A sum of squares for the transverse-field Ising model on a bow tie

Each site has a spin ½ with Pauli matrices X, Y, Z, and a string is a product of these. Enclose the lowest eigenvalue E₀ of
  (a) H = −3Z₁Z₂ − 3Z₁Z₃ − 3Z₂Z₃ − 3Z₃Z₄ − 3Z₃Z₅ − 3Z₄Z₅ − X₁ − X₂ − 2X₃ − X₄ − X₅
  (b) H = −Z₁Z₂ − 2Z₁Z₃ − 2Z₂Z₃ − 2Z₃Z₄ − 2Z₃Z₅ − Z₄Z₅ − 2X₁ − 2X₂ − 4X₃ − 2X₄ − 2X₅

Bounds are rounded outwards (lower ones down, upper ones up). Unless stated otherwise, percentages come from the rounded numbers as printed.

(a) Giving each term its own lowest eigenvalue, E₀ ≥ −24. The aim is to write the energy as a constant plus squares A†A, whose means cannot be negative. H is unchanged by the site permutations (1 4 2 5) and (1 2). Average the ground state over the group that these generate, and write ≃ between operators that then have equal means. Then H ≃ −6Z₁Z₂ − 12Z₁Z₃ − 4X₁ − 2X₃. In A†A, two strings with real coefficients leave a cross term only if they commute, and a relative factor i reverses that. Take
  A₁ = 6Z₃Z₄ − 2Z₄Z₅ + 2iZ₂Y₃ − 3iY₃Z₄ − 4Z₁Z₄
    A₁†A₁ = 69 − 24Z₃Z₅ + 24Z₂X₃Z₄ − 36X₃ − 48Z₁Z₃ + 16Z₁Z₅ − 12Z₂Z₄ ≃ 69 − 72Z₁Z₃ + 24Z₁X₃Z₄ − 36X₃ + 4Z₁Z₄
  A₂ = 6 − 9Z₁Z₃ + 3Z₂Z₃ + 2iY₁Z₃ + iY₃Z₅
    A₂†A₂ = 131 − 108Z₁Z₃ + 36Z₂Z₃ − 54Z₁Z₂ − 36X₁ − 18Z₁X₃Z₅ + 6Z₂X₃Z₅ ≃ 131 − 72Z₁Z₃ − 54Z₁Z₂ − 36X₁ − 12Z₁X₃Z₄
Let W = A₁†A₁ + 2A₂†A₂, and compare it with the energy term by term:
operator | coefficient in W | in 18H
Z₁Z₂ | 2·(−54) = −108 | −108
Z₁Z₃ | −72 + 2·(−72) = −216 | −216
X₁ | 2·(−36) = −72 | −72
X₃ | −36 | −36
Z₁X₃Z₄ | 24 + 2·(−12) = 0 | 0
Z₁Z₄ | 4 | 0
1 | 69 + 2·131 = 331 | 0
So 18H ≃ W − 331 − 4Z₁Z₄. As ⟨W⟩ ≥ 0 and no string's mean exceeds 1 in size, E₀ ≥ (−331 − 4)/18 = −335/18 ≥ −18.6112.

For an upper bound, take these blocks side by side (unnormalized, with Z = 1 on ↑):
  |↑↓⟩ + |↓↑⟩ + 7|↓↓⟩ on sites 1 and 2, with ⟨X₁⟩ = ⟨X₂⟩ = 14/51, ⟨Z₁⟩ = ⟨Z₂⟩ = −49/51, ⟨Z₁Z₂⟩ = 47/51
  |↑↓↓⟩ + |↓↑↓⟩ + |↓↓↑⟩ + 7|↓↓↓⟩ on sites 3, 4 and 5, with ⟨X₃⟩ = ⟨X₄⟩ = ⟨X₅⟩ = 7/26, ⟨Z₃⟩ = −25/26, ⟨Z₃Z₄⟩ = ⟨Z₃Z₅⟩ = ⟨Z₄Z₅⟩ = 12/13
A term's mean is the product of its parts' means in the blocks. This gives ⟨H⟩ = −3·(47/51) − 3·(−49/51)·(−25/26) − 3·(−49/51)·(−25/26) − 3·(12/13) − 3·(12/13) − 3·(12/13) − 14/51 − 14/51 − 2·(7/26) − 7/26 − 7/26 ≤ −18.2413.

Hence −18.6112 ≤ E₀ ≤ −18.2413, a gap of 2.0% of the trial energy's depth below the spectrum's mean (at 0). Numerically (uncertified) E₀ ≈ −18.5058, so the upper bound has 72% of the slack. Of the unrounded lower bound's slack in the ground state, in shares rounded to add up, the squares in turn hold 38%, 56%, and the leftover terms 6%.

(b) Term by term, E₀ ≥ −22. Average as before. Then H ≃ −2Z₁Z₂ − 8Z₁Z₃ − 8X₁ − 4X₃. Take
  A₁ = 9 − 3Z₂Z₃ − 3Z₃Z₄ − 3Z₃Z₅ + Z₄Z₅ − 9X₃ − 3iZ₁Y₃ + Z₂Z₄ + Z₂Z₅
    A₁†A₁ = 201 − 66Z₂Z₃ − 66Z₃Z₄ − 66Z₃Z₅ + 38Z₄Z₅ − 162X₃ + 38Z₂Z₄ + 38Z₂Z₅ − 18Z₂Z₃Z₄Z₅ + 18Z₁Z₂X₃ + 18Z₁X₃Z₄ + 18Z₁X₃Z₅ − 18X₃Z₄Z₅ − 54Z₁Z₃ − 18Z₂X₃Z₄ − 18Z₂X₃Z₅ ≃ 201 − 252Z₁Z₃ + 38Z₁Z₂ − 162X₃ + 76Z₁Z₄ − 18Z₁Z₂Z₃Z₄
  A₂ = 3 − Z₁Z₂ + 3Z₁Z₃ − 9Z₂Z₃ + 2Z₃Z₄ + Z₃Z₅ − iZ₁Y₂ + 9iY₂Z₃ − Z₁Z₄
    A₂†A₂ = 188 − 60Z₁Z₂ + 14Z₁Z₃ − 60Z₂Z₃ + 6Z₃Z₄ + 6Z₃Z₅ + 6Z₁Z₄ + 14Z₁Z₂Z₃Z₄ − 2Z₁Z₂Z₃Z₅ − 160X₂ − 34Z₂Z₄ + 6Z₁Z₅ − 18Z₂Z₅ + 4Z₄Z₅ − 2Z₁Z₃Z₄Z₅ ≃ 188 − 56Z₁Z₂ − 34Z₁Z₃ − 40Z₁Z₄ + 10Z₁Z₂Z₃Z₄ − 160X₁
Let W = A₁†A₁ + 2A₂†A₂:
operator | in W | in 40H
Z₁Z₂ | 38 + 2·(−56) = −74 | −80
Z₁Z₃ | −252 + 2·(−34) = −320 | −320
X₁ | 2·(−160) = −320 | −320
X₃ | −162 | −160
Z₁Z₄ | 76 + 2·(−40) = −4 | 0
Z₁Z₂Z₃Z₄ | −18 + 2·10 = 2 | 0
1 | 201 + 2·188 = 577 | 0
So 40H ≃ W − 577 − 6Z₁Z₂ + 2X₃ + 4Z₁Z₄ − 2Z₁Z₂Z₃Z₄. Thus E₀ ≥ (−577 − 6 − 2 − 4 − 2)/40 = −14.775.

For an upper bound, take these blocks side by side:
  5|↑↑⟩ + 2|↑↓⟩ + 2|↓↑⟩ + |↓↓⟩ on sites 1 and 2, with ⟨X₁⟩ = ⟨Z₁⟩ = ⟨X₂⟩ = ⟨Z₂⟩ = 12/17, ⟨Z₁Z₂⟩ = 9/17
  6|↑↑↑⟩ + 2|↑↑↓⟩ + 2|↑↓↑⟩ + |↑↓↓⟩ + 2|↓↑↑⟩ + |↓↑↓⟩ + |↓↓↑⟩ + |↓↓↓⟩ on sites 3, 4 and 5, with ⟨X₃⟩ = ⟨X₄⟩ = ⟨X₅⟩ = 17/26, ⟨Z₃⟩ = 19/26, ⟨Z₃Z₄⟩ = ⟨Z₃Z₅⟩ = ⟨Z₄Z₅⟩ = 8/13
This gives ⟨H⟩ = −9/17 − 2·(12/17)·(19/26) − 2·(12/17)·(19/26) − 2·(8/13) − 2·(8/13) − 8/13 − 2·(12/17) − 2·(12/17) − 4·(17/26) − 2·(17/26) − 2·(17/26) = −3033/221 ≤ −13.7239.

Hence −14.775 ≤ E₀ ≤ −13.7239, a gap of 7.7% of the trial energy's depth below the spectrum's mean (at 0). Numerically E₀ ≈ −14.2778, so the upper bound has 53% of the slack. The squares hold 4%, 29%, and the leftover terms 67%.